Onsager's bound for 8 line charges in a round harmonic trap

8 classical line charges (or point vortices) move in a plane, each of charge q = 1. A pair at distance r has the energy −qq′ ln r, and the trap gives each particle ρ²/2, where ρ is its distance from the centre. Enclose the lowest energy E₀.

Bounds are rounded outwards (lower ones down, upper ones up). Gaps come from the printed bounds.

Onsager's idea is to smear each charge over a disc of radius a. By Newton's theorem that can only lower the repulsions, and it adds the self-energy q²(1/8 − ½ ln a). The result is a charged fluid, whose energy is convex in its density, so it can't lie below the fluid's equilibrium.

The fluid. A layer that encloses the charge y balances at ρ² = y, and adds (y/2)(1 − ln y) per unit charge, whose integral is y²(3/8 − ¼ ln y). Here y runs from 0 to 8, so ρ runs from 0 to 2.8284 and the energy is −9.2711.

Smearing also raises a particle's trap energy by (1/4)qa². The two costs are least at a² = q, when the disc has the fluid's density, and then total q²(3/8 − ½ ln a). So a = 1, and with the unrounded a each particle costs 0.375. Subtracting 3.0000 gives E₀ ≥ −12.2711.

The best of 300 numerical descents gives −12.2711 ≤ E₀ ≤ −12.2188. Its particles lie at these ρ:
fluid | crystal | 2a | median distance to the nearest particle
0.00–2.83 | 1 at 0.00, 7 at 2.00 | 2.00 | 1.74

Overlapping discs account for 12.6% of the gap (uncertified, from unrounded values): 12 pairs within 2.00, the closest at 1.74. The rest is the smeared crystal's energy above the fluid's. Relative to Σq² = 8, the gap is 0.65%. Other shapes, each at its best size, do no better:
smearing | lower bound | gap
hollow rings | −12.658 | 5.5%
Gaussian clouds | −12.426 | 2.6%